Raising a 2-RDM bound without knowing the answer: 8 electrons in 6 orbitals of methylhydrazine

Methylhydrazine (CH₆N₂, SMILES CNN, with its heavy atoms numbered from the left). Bond lengths in Å: N2–N3 1.42; N2–H7 1.02. We keep 8 electrons in 6 localized RHF/6-31G* orbitals, and freeze the other 18. Filled in the mean field: 1 = σ(N2–N3), 2 = σ(N2–H7), 3 = sp(N2), 4 = sp(N3). Empty: 5 = σ*(N2–N3), 6 = σ*(N2–H7).

H = Σ h_pq E_pq + ½ Σ (pq|rs)(E_pq E_rs − δ_qr E_ps), where E_pq = a_p†a_q + b_p†b_q, and a and b annihilate up and down electrons. Our bounds are for this finite model, defined by these rounded integrals, with h_pq = h_qp, (pq|rs) = (qp|rs) = (rs|pq) and all others zero. Repulsion integrals under 12 were replaced by their mean field. All energies are in millihartree.
h11 = −4486, h22 = −4093, h33 = −3810, h44 = −3368, h55 = −3592, h66 = −2973, h12 = −227, h13 = −121, h14 = −165, h15 = −226, h16 = −16, h23 = −153, h24 = −30, h25 = −119, h26 = −571, h34 = −16, h35 = −58, h36 = −6, h45 = 165, h46 = 17, h56 = 32
(11|11) = 764, (11|22) = 463, (11|33) = 507, (11|44) = 507, (11|55) = 704, (11|66) = 438, (22|22) = 776, (22|33) = 530, (22|44) = 291, (22|55) = 479, (22|66) = 684, (33|33) = 725, (33|44) = 300, (33|55) = 527, (33|66) = 505, (44|44) = 725, (44|55) = 521, (44|66) = 276, (55|55) = 708, (55|66) = 455, (66|66) = 665
(12|12) = 20, (13|13) = 30, (14|14) = 30, (15|15) = 187, (16|16) = 17, (23|23) = 38, (25|25) = 25, (26|26) = 171, (35|35) = 34, (36|36) = 30, (45|45) = 33, (56|56) = 22
(11|12) = 31, (11|13) = 17, (11|14) = 15, (11|25) = 36, (11|26) = 109, (11|35) = 34, (11|36) = −20, (11|45) = −35, (22|12) = 19, (22|13) = −12, (22|14) = 13, (22|15) = 120, (22|16) = 27, (22|23) = 13, (22|24) = −14, (22|26) = 54, (22|35) = −22, (22|36) = 30, (22|45) = −22, (33|13) = 31, (33|15) = 137, (33|16) = −12, (33|23) = 39, (33|26) = 139, (33|45) = −25, (33|56) = −25, (44|12) = 14, (44|14) = 31, (44|15) = −134, (44|25) = 23, (44|26) = 30, (44|35) = 23, (44|45) = −13, (44|46) = −17, (55|12) = 22, (55|13) = 13, (55|25) = 27, (55|26) = 124, (55|35) = 25, (55|36) = −13, (55|45) = −27, (66|15) = 114, (66|16) = 20, (66|24) = −12, (66|26) = 17, (66|35) = −12, (66|36) = 24, (66|45) = −21
(12|16) = 14, (12|25) = 20, (12|26) = 13, (12|56) = 16, (13|15) = 12, (13|35) = 27, (14|15) = −13, (14|45) = −27, (15|26) = 57, (16|25) = 14, (16|56) = 17, (23|26) = 14, (23|36) = 25, (25|56) = 20

We want a good lower bound on the energy E of the lowest singlet, and will compare with a trial state only at the end. The variational 2-RDM (two-electron reduced density matrix) lower bound, or bootstrap, is a semidefinite program. Its unknowns are the one- and two-body moments (expectation values), and it minimizes ⟨H⟩ under conditions that the true state meets. The moments that it finds, the minimizer, need not be those of any state. They can be taken real, and averaged over spin rotations. We start with the sum rules ⟨N⟩ = 8, ⟨E_pq N⟩ = 8⟨E_pq⟩ and ⟨S²⟩ = 0, and with ⟨O†O⟩ ≥ 0 for every O that removes two electrons (the P condition), adds two (Q) or moves one (G). At each step we try further conditions, going on to larger ones, up to a limit, if none gains much. We shortlist them by their results, and from that list keep the cheapest that gains at least three quarters as much as the best.

For orbital 1, say, α1 = a1†a1, β1 = b1†b1, α1′ = 1 − α1, n1 = E11, m1 = 2 − n1, S1 is its spin, and z1, s1 and d1 project on zero, single and double occupation. Numbers are computed in floating point unless they are called proved. Proved bounds are rounded outwards. Unproved energies and gains can be off by 1 in their last digit, as we round them so that they add up. Working uses the printed numbers, an expectation value given without working uses the unrounded moments, and a 0 may be a small number rounded.

Step 1. P, Q and G give −18409.621. We show a few of the moments, rounded, in units of 10⁻⁵.
moment | meaning | minimizer
n5 | electrons in σ*(N2–N3) | 2416
m1 | holes in σ(N2–N3) | 2180
n6 | electrons in σ*(N2–H7) | 2043
m1n5 | holes in σ(N2–N3) times electrons in σ*(N2–N3) | 4220
m2n6 | holes in σ(N2–H7) times electrons in σ*(N2–H7) | 3716
n5n6 | electrons in σ*(N2–N3) times electrons in σ*(N2–H7) | 851
S1·S2 | spin correlation of σ(N2–N3) and σ(N2–H7) | −106
S5·S6 | spin correlation of σ*(N2–N3) and σ*(N2–H7) | −97
S2·S6 | spin correlation of σ(N2–H7) and σ*(N2–H7) | −90
E51² | a pair from σ(N2–N3) to σ*(N2–N3) | −19681
E62² | a pair from σ(N2–H7) to σ*(N2–H7) | −18420
E51E62 | electrons from σ(N2–N3) to σ*(N2–N3) and from σ(N2–H7) to σ*(N2–H7) | −7648

Erdahl's T1 condition is ⟨O†O + OO†⟩ ≥ 0 for any sum O of products of three annihilators. The three-body terms cancel. T2 is like T1, but for products of a creator followed by two annihilators. The negative eigenvalues of the whole T1 matrix, over spin orbitals, add up to −1242 in those units, with most weight on products of the orbitals 256 (12%), 126 (11%), 125 (11%) and 266 (10%). Those of T2 add up to −10167, led by 6†15 (5%), 1†26 (5%), 5†15 (4%) and 5†26 (4%).

To find the numbered tests, we scan thousands of simple inequalities at the minimizer, and pick a few that it breaks, favouring short ones with a large estimated gain.

(1) This tests the amplitude for moving two electrons from σ(N2–H7) and σ*(N2–N3) to σ(N2–N3) and σ*(N2–H7) with the T2 operators u = b5†a1a5, v = b5†a2a6 and w = b6†a2a5, writing (u,v) for ⟨u†v + vu†⟩.
(u,u) = ⟨α1α5β5′ + α1′α5′β5⟩ = ⟨½ n5 − d5 + ⅔ S1·S5⟩ = ½(2416) − 1142 + ⅔(−85) ≈ 9.3
(v,v) = ⟨α2β5′α6 + α2′β5α6′⟩ = ⟨½ n6 + ¼ m2n5 − ¼ m2n6 − ¼ n5n6 + ⅓ S2·S5 + ⅓ S2·S6 + ⅓ S5·S6⟩ = ½(2043) + ¼(736) − ¼(3716) − ¼(851) + ⅓(83) + ⅓(−90) + ⅓(−97) ≈ 29.1
(w,w) = ⟨α2α5β6′ + α2′α5′β6⟩ = ⟨½ n5 − ¼ m2n5 + ¼ m2n6 − ¼ n5n6 + ⅓ S2·S5 + ⅓ S2·S6 + ⅓ S5·S6⟩ = ½(2416) − ¼(736) + ¼(3716) − ¼(851) + ⅓(83) + ⅓(−90) + ⅓(−97) ≈ 1706
(u,v) = ⟨a2†a6†a5a1⟩ = ⟨⅙ E21E65 − ⅙ E61E25⟩ = ⅙(−131) − ⅙(−106) ≈ −4.2
(u,w) = ⟨−a1†b6†b5a2⟩ = ⟨−⅓ E12E65 − ⅙ E62E15⟩ = −⅓(−1683) − ⅙(1469) ≈ 316
(v,w) = ⟨−a6†b6†b5a5⟩ = ⟨−½ E65²⟩ = −½(455) = −227.5
For O = 4u − 2v − w, (O,O) = 16(9.3) + 4(29.1) + 1706 − 16(−4.2) − 8(316) + 4(−227.5) ≈ −1400, which is impossible.

(2) The spin of σ*(N2–N3) can't pair fully with σ(N2–N3) and σ*(N2–H7) at once. They have spin j ≤ 1, and its product with a spin ½ is at least −(j + 1)/2. So S5·(S1 + S6) ≥ −s5.
⟨s5 + S1·S5 + S5·S6⟩ = 132 + (−85) + (−97) = −50, which is impossible.

(3) The spin of σ(N2–H7) can couple to σ*(N2–N3) only while that holds one electron, and S2·S5 is −¾ in a singlet and ¼ in a triplet. So S2·S5 ≤ ¼ s5.
⟨¼ s5 − S2·S5⟩ = ¼(132) − 83 = −50, which is impossible.

Three sets in braces give the orbitals for each of O's three factors. Doublet or quartet limits O to that spin. We can ask that a few orbitals have a positive reduced density matrix, with only the electron numbers and spins that the other orbitals can complete. Its higher moments are new unknowns, shared with any other condition on those orbitals.
A condition's cost is its number of Lagrange multipliers: one for an equation or inequality, and r(r + 1)/2 for each spin block with r rows, which makes 2034 for P, Q and G. Its least eigenvalue is that of its matrix at the current minimizer, in the moments' units, with a row for each distinct product of operators. Its gain is the rise in the bound when we add it and solve again. A density matrix has a row for each allowed state. Higher moments are chosen to make the least eigenvalue as large as possible, even where kept conditions share them.
To search for good orbitals for a type of condition, we estimate the gains of many choices, solve with up to three of the most promising, and list the best. Other candidates may just take the orbitals of a numbered test. In all we solve with 13 conditions, and list 10.
condition | cost | least eigenvalue | gain
(3) alone | 1 | – | 0.055
(1) alone | 1 | – | 0.476
(1) with any coefficients | 6 | −67 | 0.537
density matrix of {2,5} | 15 | −27 | 0.060
quartet T2 on {1,2,6}†{2,6}{5,6} | 45 | −62 | 0.273
(2) for every choice of orbitals | 60 | – | 0.052
density matrix of {1,5,6} | 91 | −7.8 | 0.182
T2 on {2,6}†{1,5}{2,6} | 172 | −97 | 0.446
density matrices of {2,3,5} and {2,5,6} | 182 | −13 | 0.439
quartet T1 | 210 | 0.22 | 0.000
We keep (1) alone, and the bound rises to −18409.145.

Step 2. From here on we mostly pick moments that have changed a lot, or that a test below depends on.
moment | meaning | last minimizer | minimizer
m2 | holes in σ(N2–H7) | 1929 | 1876
n6 | electrons in σ*(N2–H7) | 2043 | 1968
S2·S5 | spin correlation of σ(N2–H7) and σ*(N2–N3) | 83 | 53
S3·S5 | spin correlation of sp(N2) and σ*(N2–N3) | 3 | −49
E61E52 | electrons from σ(N2–N3) to σ*(N2–H7) and from σ(N2–H7) to σ*(N2–N3) | −1105 | −777

The negative eigenvalues of T1 add up to −1056, led by 126 (13%), 256 (11%), 226 (11%) and 155 (11%). Those of T2 add up to −8217, led by 5†26 (5%), 6†26 (5%), 1†26 (5%) and 2†26 (4%).

(4) W = 3 S2·S6 + 2 S5·S6 vanishes unless σ*(N2–H7) has an unpaired electron. If only orbital 2 has one too, W ≥ −9/4, and if only 5 has, W ≥ −3/2. If both have, W is 5/4 in the quartet and −5/4 ± ½√7 in the doublets. So, rounding down, W ≥ −(21/8) s6.
⟨(21/8) s6 + 3 S2·S6 + 2 S5·S6⟩ = (21/8)(155) + 3(−95) + 2(−112) ≈ −102, which is impossible.

T2′ extends T2 by letting each of its two squares add its own single annihilators, on any of the same orbitals, to O.
(5) This tests the amplitude for moving two electrons from σ(N2–N3) and σ*(N2–N3) to σ(N2–H7) and σ*(N2–H7) with the T2′ operators u = E16a2, v = a2E25 and w = n6a5.
(u,u) = ⟨m2 − ½ m1m2 + ½ m1n6 − ½ m2n6 − 2 S1·S6⟩ = 1876 − ½(515) + ½(562) − ½(3583) − 2(77) = −46, which is already impossible
(v,v) = ⟨m2 − z2 − 2 S2·S5⟩ = 1876 − 836 − 2(53) = 934
(w,w) = ⟨n6 + 2 d6⟩ = 1968 + 2(907) = 3782
(u,v) = ⟨E61E25⟩ = −109
(u,w) = ⟨−½ E61E25⟩ = −½(−109) = 54.5
(v,w) = ⟨½ m2n6⟩ = ½(3583) = 1791.5
For O = 3u + 2v − w, (O,O) = 9(−46) + 4(934) + 3782 + 12(−109) − 6(54.5) − 4(1791.5) = −1697, which is impossible.

We solve with 11 conditions, and list 7.
condition | cost | least eigenvalue | gain
(5) alone | 1 | – | 0.045
(5) with any coefficients | 6 | −123 | 0.047
quartet T2 on {1,2,3,5,6}†{1,6}{2,6} | 120 | −53 | 0.204
(4) for every choice of orbitals | 120 | – | 0.015
quartet T1 | 210 | 0.18 | 0.000
density matrices of {1,2,6}, {2,3,5} and {2,3,6} | 273 | −7.8 | 0.305
T2 on {1,2,5,6}†{6}{1,2,5,6} | 484 | −106 | 0.301
We keep the density matrices of {1,2,6}, {2,3,5} and {2,3,6}, and the bound rises to −18408.840.

Step 3. The unit is now 10⁻⁴.
moment | meaning | last minimizer | minimizer
m1n6 | holes in σ(N2–N3) times electrons in σ*(N2–H7) | 56 | 49
S1·S2 | spin correlation of σ(N2–N3) and σ(N2–H7) | −11 | −6
S1·S6 | spin correlation of σ(N2–N3) and σ*(N2–H7) | 8 | 2
S5·S6 | spin correlation of σ*(N2–N3) and σ*(N2–H7) | −11 | −5
E62² | a pair from σ(N2–H7) to σ*(N2–H7) | −1800 | −1806

The negative eigenvalues of T1 add up to −86, led by 156 (13%), 256 (13%), 155 (12%) and 126 (11%). Those of T2 add up to −655, led by 2†15 (5%), 5†26 (5%), 1†26 (5%) and 2†26 (4%).

(6) This tests the amplitude for moving two electrons from σ(N2–H7) and σ*(N2–N3) to σ(N2–N3) and σ*(N2–H7) with the T2′ operators u = E12a6, v = E56a6, w = E21a6 and x = m2a6.
(u,u) = ⟨m2 − ½ m1m2 + ½ m1n6 − ½ m2n6 − 2 S1·S2⟩ = 26
(v,v) = ⟨½ n5 + d6 − ½ n5n6⟩ = 180
(w,w) = ⟨m1 − ½ m1m2 − ½ m1n6 + ½ m2n6 − 2 S1·S2⟩ = 359
(x,x) = ⟨m2 + 2 z2⟩ = 358
(u,v) = ⟨½ E12E65⟩ = −72
(u,w) = ⟨E21²⟩ = 30
(u,x) = ⟨m2E21 + ½ E21n6⟩ = 31
(v,w) = ⟨½ E21E65⟩ = −8
(v,x) = ⟨½ E65m2⟩ = −9
(w,x) = ⟨E21 + m2E21 − ½ E21n6⟩ = 32
For O = 13u + 5v − w − x, (O,O) = 169(26) + 25(180) + 359 + 358 + 130(−72) − 26(30) − 26(31) − 10(−8) − 10(−9) + 2(32) = −1101, which is impossible.

(7) This tests the amplitude for moving two electrons from σ(N2–H7) and σ*(N2–N3) to σ(N2–N3) and σ*(N2–H7) with the T2 operators u = b1†b2a6, v = b1†a1b5, w = b2†a1b6 and x = b5†a6b6.
(u,u) = ⟨β1′β2α6 + β1β2′α6′⟩ = ⟨½ m2 − ¼ m1m2 + ¼ m1n6 − ¼ m2n6 − ⅓ S1·S2 + ⅓ S1·S6 − ⅓ S2·S6⟩ = 13
(v,v) = ⟨α1β1′β5 + α1′β1β5′⟩ = ⟨½ m1 − z1 − ⅔ S1·S5⟩ = 17
(w,w) = ⟨α1β2′β6 + α1′β2β6′⟩ = ⟨½ m1 − ¼ m1m2 − ¼ m1n6 + ¼ m2n6 + ⅓ S1·S2 − ⅓ S1·S6 − ⅓ S2·S6⟩ = 174
(x,x) = ⟨β5′α6β6 + β5α6′β6′⟩ = ⟨½ n5 + d6 − ½ n5n6⟩ = 180
(u,v) = ⟨−a6†b2†b5a1⟩ = ⟨−⅙ E21E65 − ⅓ E61E25⟩ = 7
(u,w) = 0
(u,x) = ⟨−b1†b6†b5b2⟩ = ⟨−⅙ E12E65 + ⅙ E62E15⟩ = 49
(v,w) = ⟨−b1†b6†b5b2⟩ = ⟨−⅙ E12E65 + ⅙ E62E15⟩ = 49
(v,x) = 0
(w,x) = ⟨−a6†b2†b5a1⟩ = ⟨−⅙ E21E65 − ⅓ E61E25⟩ = 7
For O = 4u − 3v + w − x, (O,O) = 16(13) + 9(17) + 174 + 180 − 24(7) + 8(0) − 8(49) − 6(49) + 6(0) − 2(7) = −153, which is impossible.

The stability condition is ⟨[O†, [H, O]]⟩ ≥ 0 for every combination O of the E_pq, which keeps N and S and so can't lower the energy.
We solve with 11 conditions, and list 9.
condition | cost | least eigenvalue | gain
(6) alone | 1 | – | 0.041
quartet T1 | 210 | 0.07 | 0.000
density matrices of {1,2,3}, {1,2,5}, {1,3,5} and {2,5,6} | 364 | −0.34 | 0.212
T2 on {1,2,5,6}†{6}{1,2,5,6} | 484 | −9.9 | 0.162
density matrix of {1,2,5,6} | 507 | −0.73 | 0.662
T2 on {1,2,5,6}†{1,2}{5,6} | 664 | −7.1 | 0.301
stability condition | 666 | – | 0.000
T2 on {1,2,5}†{5,6}{1,2,6} | 681 | −11 | 0.243
quartet T2 on {1,2,4,5}†{1,2,5,6}{2,3,5,6} | 820 | −7.5 | 0.467
We keep the density matrix of {1,2,5,6}, and the bound rises to −18408.178.

Step 4.
moment | meaning | last minimizer | minimizer
m1n6 | holes in σ(N2–N3) times electrons in σ*(N2–H7) | 49 | 28
m2n5 | holes in σ(N2–H7) times electrons in σ*(N2–N3) | 56 | 31
n5n6 | electrons in σ*(N2–N3) times electrons in σ*(N2–H7) | 61 | 30
E52² | a pair from σ(N2–H7) to σ*(N2–N3) | −153 | −191
E12E65 | electrons from σ(N2–H7) to σ(N2–N3) and from σ*(N2–N3) to σ*(N2–H7) | −144 | −134

The negative eigenvalues of T1 add up to −12, led by 155 (14%), 355 (13%), 266 (12%) and 156 (10%). Those of T2 add up to −145, led by 3†15 (4%), 3†26 (3%), 2†26 (3%) and 3†12 (3%).

Braces limit O to some orbitals.
We solve with 16 conditions, and list 10.
condition | cost | least eigenvalue | gain
quartet T2 on {3,6}†{1,3,5,6}{2,3,5,6} | 210 | −0.53 | 0.012
quartet T1 | 210 | 0.50 | 0.000
density matrices of {1,2,3}, {1,3,6}, {2,3,4} and {3,4,6} | 364 | −0.11 | 0.037
density matrix of {1,2,3,6} | 507 | −0.09 | 0.083
stability condition | 666 | – | 0.000
T2 on {1,2,3,5,6}†{1,3}{5,6} | 1030 | −0.97 | 0.012
all of T1 | 2695 | −2.3 | 0.071
quartet T2 on {1,2,3,4,6}†{1,3,4,5,6}{2,3,4,5,6} | 2850 | −1.8 | 0.105
T2′ on {1,2,3,6} | 2928 | −1.4 | 0.035
T2′ on {1,2,3,5}†{1,2,3,5,6}{1,2,3,5,6} | 6925 | −3.4 | 0.089
We keep the density matrix of {1,2,3,6}, and the bound rises to −18408.095.

We stop here, as the conditions' gains have become small next to their total so far.

How much is still missing? The bound has risen by 1.526, while the sum of T2's negative eigenvalues, in units of 10⁻⁴, has gone from −1017 to −81. But that sum can't see what T2 itself misses, so a small one doesn't mean a small gap. To know, we need an upper bound.
A configuration lists the number of electrons in each orbital. The upper bound comes from a trial state, here the lowest singlet eigenvector, at −18407.979. Its main configurations, with their weights rounded down, are 222200 97.9%, 022220 0.91%, 202202 0.78%, 112211 0.17%, 222020 0.04%, 220220 0.04%. So the gap was 1.642 and is now 0.116, with 93% of it closed.

These four additions cost 1288. Leaving out each addition in turn would lose 0.000, 0.050, 0.485 and 0.083. So (1) could now be dropped. For comparison, P, Q and G would leave 0.577 with all of T1 at a cost of 2695, or 0.009 with all of T2′ at a cost of 30201.

For the conditions that we kept, the Lagrange multipliers write H as a constant plus terms with nonnegative expectation values (a sum-of-squares certificate, too long to print). Rounding them and the trial state, checking in exact arithmetic and rounding the result outwards proves −18408.095 ≤ E ≤ −18407.979.
Evaluating the certificate in the trial state shows where the remaining gap is, rounded so as to add up: 0.002 in P, 0.019 in Q, 0.063 in G, 0.010 in the density matrices of {1,2,6}, {2,3,5} and {2,3,6}, 0.013 in the density matrix of {1,2,5,6} and 0.009 in the density matrix of {1,2,3,6}. The other condition has under 0.001.